An organic radical with 9 nuclei, in a field

An electron spin 1/2 has H = 80 Sᶻ + Σ A S·I (model values, MHz) with 4 × ¹⁹F (I = 1/2, A = 60), 1 × ¹H (I = 1/2, A = 24), 2 × ¹⁴N (I = 1, A = 12) and 2 × ¹H (I = 1/2, A = −2). Bound the lowest energy E at M = Sᶻ + Σ Iᶻ = −2, 0 and 2.

Bounds are rounded outwards (lower ones down, upper ones up), and the pieces' minima and the coefficients in Hψ/ψ are rounded down. Gains and percentages come from the printed bounds.

A star of bonds has no sign problem, so by Perron–Frobenius each group's total spin K is maximal in the lowest state, K = (2, 1/2, 2, 1). Give each a piece A S·K + βSᶻ − μm, with m = Sᶻ + Kᶻ. These sum to H − μM if Σβ = 80 + 3μ, and then E ≥ μM + the sum of their minima. Their lower Breit–Rabi levels are −A/4 − μm − ½√(A²(K+½)² + 2Aβm + β²), or AK/2 ± β/2 − μm in the stretched states m = ±(K+½). With μ = 0, β = (44, 27, 9, 0) gives E ≥ −104.939 − 24.063 − 21.063 − 1.000 = −151.065 at every M.

Barta's bound is E ≥ min Hψ/ψ for any ψ > 0, with the off-diagonal elements made negative. View a group as 2K qubits with n up, and take ψ = Π zⁿ. To the diagonal energy, flip-flops add −Σ|A|z(2K − n)/2 with the electron up, and −Σ|A|n/(2z) with it down.

M = −2. The basis state Sᶻ = −1/2, Kᶻ = (2, −1/2, −2, −1) gives E ≤ −(80 + 60×2 − 24×1/2 − 12×2 + 2×1)/2 = −83. With μ = −7 the minima are:
  A = 60, β = 36, at m = 1/2: −15 + 3.5 − ½√(150² + 2160 + 36²) ≥ −92.055
  A = 24, β = 7, at m = 0: −6 − ½√(24² + 7²) ≥ −18.500
  A = 12, β = 25, at m = −3/2: −3 − 10.5 − ½√(30² − 900 + 25²) ≥ −26.000
  A = −2, β = −9, at m = −1/2: 0.5 − 3.5 − ½√(3² − 18 + 9²) ≥ −7.243
So E ≥ −92.055 − 18.500 − 26.000 − 7.243 + 14 = −129.798. With z = (1.2, 0.279, 0.123, 1), Hψ/ψ is at least:
  electron up, Σn = 3: −189.3 + 66n₁ + 15.348n₂ + 6.738n₃, least at (0, 0, 1, 2): −182.562
  electron down, Σn = 4: 37 − 55n₁ − 55.011n₂ − 54.781n₃, least at (3, 1, 0, 0): −183.011
So E ≥ −183.011 by Barta. Diagonalizing 36 states certifies [−111.767, −111.766], with ⟨Kᶻ⟩ ≈ (1.02, −0.13, −1.62, −1.00).

M = 0. The basis state Sᶻ = −1/2, Kᶻ = (2, 1/2, −1, −1) gives E ≤ −(80 + 60×2 + 24×1/2 − 12×1 + 2×1)/2 = −101. With μ = −5 the minima are:
  A = 60, β = 27.1, at m = 1/2: −15 + 2.5 − ½√(150² + 1626 + 27.1²) ≥ −91.336
  A = 24, β = 17.3, at m = 0: −6 − ½√(24² + 17.3²) ≥ −20.793
  A = 12, β = 27.3, at m = −1/2: −3 − 2.5 − ½√(30² − 327.6 + 27.3²) ≥ −23.650
  A = −2, β = −6.7, at m = −1/2: 0.5 − 2.5 − ½√(3² − 13.4 + 6.7²) ≥ −5.182
So E ≥ −91.336 − 20.793 − 23.650 − 5.182 = −140.961. With z = (1.3, 1.3, 1.3, 1), Hψ/ψ is at least:
  electron up, Σn = 5: −241.8 + 69n₁ + 27.6n₂ + 13.8n₃, least at (0, 0, 3, 2): −200.4
  electron down, Σn = 6: 37 − 53.077n₁ − 21.231n₂ − 10.616n₃, least at (4, 1, 1, 0): −207.155
So E ≥ −207.155 by Barta. Diagonalizing 50 states certifies [−123.74, −123.73], with ⟨Kᶻ⟩ ≈ (1.60, 0.34, −0.58, −1.00).

M = 2. The basis state Sᶻ = −1/2, Kᶻ = (2, 1/2, 1, −1) gives E ≤ −(80 + 60×2 + 24×1/2 + 12×1 + 2×1)/2 = −113. With μ = −3 the minima are:
  A = 60, β = 29.8, at m = 3/2: −15 + 4.5 − ½√(150² + 5364 + 29.8²) ≥ −95.283
  A = 24, β = 24, at m = 0: −6 − ½√(24² + 24²) ≥ −22.971
  A = 12, β = 21.7, at m = 3/2: −3 + 4.5 − ½√(30² + 781.2 + 21.7²) ≥ −21.696
  A = −2, β = −4.5, at m = −3/2 (stretched): −1 + 2.25 − 4.5 ≥ −3.250
So E ≥ −95.283 − 22.971 − 21.696 − 3.250 − 6 = −149.2. With z = (1.6, 5.5, 12, 1), Hψ/ψ is at least:
  electron up, Σn = 7: −585 + 78n₁ + 78n₂ + 78n₃, least at (4, 1, 0, 2): −195
  electron down, Σn = 8: 37 − 48.75n₁ − 14.182n₂ − 6.5n₃, least at (4, 1, 3, 0): −191.682
So E ≥ −195 by Barta. Diagonalizing 36 states certifies [−132.3789, −132.3788], with ⟨Kᶻ⟩ ≈ (1.83, 0.45, 1.12, −1.00).

Each bound's distance from the upper end of E's enclosure, relative to that end's gain below the basis state. The last two bounds optimize a log ψ that is quadratic in the n's:
M | gain | pieces | Barta | quadratic, lower | quadratic, upper
−2 | 28.766 | 63% | 248% | −113.97 (7.7%) | −111.701 (0.23%)
0 | 22.73 | 76% | 367% | −126.72 (13%) | −123.51 (0.97%)
2 | 19.3788 | 87% | 323% | −134.59 (11%) | −132.3764 (0.012%)